Moment hierarchy for the spin-1/2 Heisenberg model on the rutile net, J = (1, 0.5)

Spins 1/2 sit on the infinite rutile net (six- and three-coordinated sites). Its 3D cell has six sites (A1, A2, B1 to B4), and B3(−1,1,0) is B3 shifted by (−1,1,0) cells. Each cell's twelve bonds form two symmetry classes:
class 1, J₁ = 1: A1–B1, A1–B4, A2–B2, A2–B3(−1,1,0) (making three-site paths)
class 2, J₂ = 0.5: A1–B2, A1–B2(0,0,−1), A1–B3, A1–B3(0,0,−1), A2–B1(−1,0,0), A2–B1(−1,0,1), A2–B4(0,1,0), A2–B4(0,1,1) (making one-dimensional strands)
H = Σ J Sᵢ·Sⱼ counts each bond once, with ħ = 1. Bound the ground-state energy per site, e.

Bounds and proved ranges are rounded outwards (lower ends down, upper ends up), and a tiny safety margin can shift even round values. Gaps and percentages come from the printed numbers.

Let c₁, c₂ be the means of ⟨S·S⟩ over each class. Then e = (2/3)c₁ + (2/3)c₂. Squares give a first bound. Their four-spin terms cancel by S×S = iS, and an unbonded pair is given its extreme S·S.
Let S be A1's spin, and L₁ the sum over B1, B4 and L₂ the sum over B2, B2(0,0,−1), B3, B3(0,0,−1). For U = −2.66 S − 0.5 L₁ − 0.22 L₂ + iS×(L₁ + 0.44 L₂) and V = 1.33 + S·(L₁ + 0.44 L₂),
  0 ≤ U†·U + V² = 7.0756 + 8.64 S·L₁ + 4.2944 S·L₂ + L₁² + 0.88 L₁·L₂ + 0.1936 L₂².
On average S·L₁ = 2c₁, S·L₂ = 4c₂, L₁² ≤ 2, L₁·L₂ ≤ 2 and L₂² ≤ 6, so 17.28 c₁ + 17.1776 c₂ ≥ −11.9972.
Multiplying by 0.03858 gives e ≥ −0.46286 + R, with the remainder R = 0.000005 c₁ + 0.00396 c₂ (rounded away from zero). Since c₁ ≥ −3/4 and c₂ ≥ −3/4, R ≥ −0.00298. So e ≥ −0.4659.

Any state bounds e from above. These repeat a unit along the given cell vectors, perhaps with commuting or disjoint gates on top, so that interval arithmetic can evaluate them on the infinite lattice.
optimized unit | repeated by | e ≤
six unentangled spins | (1,0,0) (0,1,0) (0,0,1) | −0.3333
six spins with 12 commuting gates exp(−iθSᶻSᶻ), one a bond, in local axes | (1,0,0) (0,1,0) (0,0,1) | −0.4318
one 12-site cluster | (1,0,0) (0,1,1) (0,1,−1) | −0.4183
one 12-site cluster joined by three 4-site gates | (1,0,0) (0,1,1) (0,1,−1) | −0.4312

The matrix ⟨P†Q⟩ over any list of operators is positive semidefinite in every state. A ground state averaged over symmetries keeps its energy, so entries can be equated under translations and 16 point operations, and many vanish or coincide by spin symmetries and time reversal. Optimizing over the remaining entries, or moments, is a semidefinite program, whose dual certificate is verified in interval arithmetic. Lists are centred on A1 and B1, with 1 included, and reach is the sum of an operator's sites' distances from the centre, in bonds. For example, with A1, B1, B2 as sites 0 to 2, the matrix's real part, summed over components, includes
P \ Q | S₀ | S₁ | S₂ | iS₀×S₁ | iS₀×S₂
S₀ | 3/4 | c₁ | c₂ | −c₁ | −c₂
S₁ | c₁ | 3/4 | ⟨S₁·S₂⟩ | c₁ | 0
S₂ | c₂ | ⟨S₁·S₂⟩ | 3/4 | 0 | c₂
iS₀×S₁ | −c₁ | c₁ | 0 | 3/8 − (1/2)c₁ | (1/2)⟨S₁·S₂⟩
iS₀×S₂ | −c₂ | 0 | c₂ | (1/2)⟨S₁·S₂⟩ | 3/8 − (1/2)c₂

rung | operators added (how many at each centre) | moments | e ≥ | relative gap to −0.4318 | uncertified c₁, c₂ | seconds
1 | Sᵢ to reach 1 (7+4) | 9 | −1.0001 | 132% | −0.75, −0.75 | <0.1
2 | Sᵢ to reach 3 (55+37) | 98 | −1.0001 | 132% | −0.75, −0.75 | <0.1
3 | Sᵢ·Sⱼ on bonds to reach 3 (18+18) | 139 | −0.6436 | 49% | −0.52, −0.45 | <0.1
4 | Sᵢ×Sⱼ on bonds to reach 5 (66+45) | 478 | −0.4731 | 9.6% | −0.43, −0.28 | 0.4
5 | rank-2 SᵢSⱼ on bonds to reach 3 (18+18) | 478 | −0.4731 | 9.6% | −0.43, −0.28 | 0.4
6 | products of spins two steps apart to reach 2 (75+51) | 1125 | −0.4489 | 4.0% | −0.41, −0.26 | 2
7 | three-spin products to reach 2 (60+12) | 1272 | −0.4467 | 3.5% | −0.41, −0.26 | 3
8 | Sᵢ·Sⱼ on bonds to reach 5 (66+45); rank-2 SᵢSⱼ on bonds to reach 5 (66+45); three-spin products to reach 5 (140+196) | 4395 | −0.4448 | 3.0% | −0.41, −0.26 | 43
Rank 2 is the symmetric traceless part of the tensor product, and pairs two steps apart get all three products. Three-spin products live on connected triples, as Sᵢ(Sⱼ·Sₖ) and Sᵢ·(Sⱼ×Sₖ). The levels of a two-arm star require 2c₁ ≥ −1, but rungs 1, 2 and 3 have −1.50, −1.50 and −1.04. Rung 4 has −0.86.

Starting from rung 7's −0.4467, each group of operators is either dropped or extended by one shell, and the extensions' gains were used to choose rung 8:
operators | e ≥ if dropped | next reach (how many) | moments | e ≥ if extended
Sᵢ | −0.4529 | 4 (89+99) | 1774 | −0.4464
Sᵢ·Sⱼ on bonds | −0.4467 | 5 (66+45) | 1577 | −0.4467
Sᵢ×Sⱼ on bonds | −0.4566 | 7 (132+132) | 2335 | −0.4460
rank-2 SᵢSⱼ on bonds | −0.4467 | 5 (66+45) | 1577 | −0.4467
products of spins two steps apart | −0.4489 | not run | – | –
three-spin products | −0.4489 | 3 (108+72) | 1541 | −0.4452
Dropping Sᵢ×Sⱼ on bonds costs most, 0.0099 or 66% of that rung's gap. Of the extensions that were run, that of three-spin products gains most, 0.0015 or 10% of that rung's gap. Adding Sᵢ·Sⱼ on bonds gained 0.3565 at first, but none of that is lost by dropping them now.

Rung 8 raises the −0.4659 worked out above to −0.4448, with a separate certificate that isn't printed. So −0.4448 ≤ e ≤ −0.4318, which is 0.0985 to 0.1115 below the unentangled state's −0.3333. Quantum Monte Carlo on 768 sites at temperature 1/40 gives an uncertified −0.4390 ± 0.0001, 45% of the way from the lower bound to the upper. Minimizing and maximizing a mean under rung 7 and e ≤ −0.4318 bounds it too.
symmetry-averaged mean | rung 8, uncertified | best trial state | proved range
c₁ | −0.412 | −0.400 | −0.473 to −0.327
c₂ | −0.255 | −0.247 | −0.320 to −0.175
S·S on A1–A1(0,0,1) (2 steps) | 0.162 | not run | 0.015 to 0.232
S·S on A1–A2 (2 steps) | 0.168 | not run | 0.073 to 0.222
S·S on A1–B1(−1,0,0) (3 steps) | −0.182 | not run | −0.287 to −0.021
S·S on A1–B1(0,0,1) (3 steps) | −0.179 | not run | −0.280 to −0.031
S·S on A1–A1(1,0,0) (4 steps) | 0.152 | not run | not run

At other values of the spin S, rung 7 and a state with commuting gates, its repeating unit and angles chosen afresh for each row, give these bounds, beside the rung's uncertified means, all divided by S²:
S | e/S² ≥ | e/S² ≤ | relative gap | c₁ | c₂ | S·S on A1–A1(0,0,1)
1 | −1.5471 | −1.5133 | 2.2% | −1.28 | −1.04 | 0.82
3/2 | −1.4720 | −1.4502 | 1.5% | −1.18 | −1.03 | 0.88
2 | −1.4358 | −1.4199 | 1.1% | −1.13 | −1.02 | 0.91
5/2 | −1.4145 | −1.4020 | 0.89% | −1.10 | −1.02 | 0.93
3 | −1.4005 | −1.3903 | 0.73% | −1.09 | −1.01 | 0.94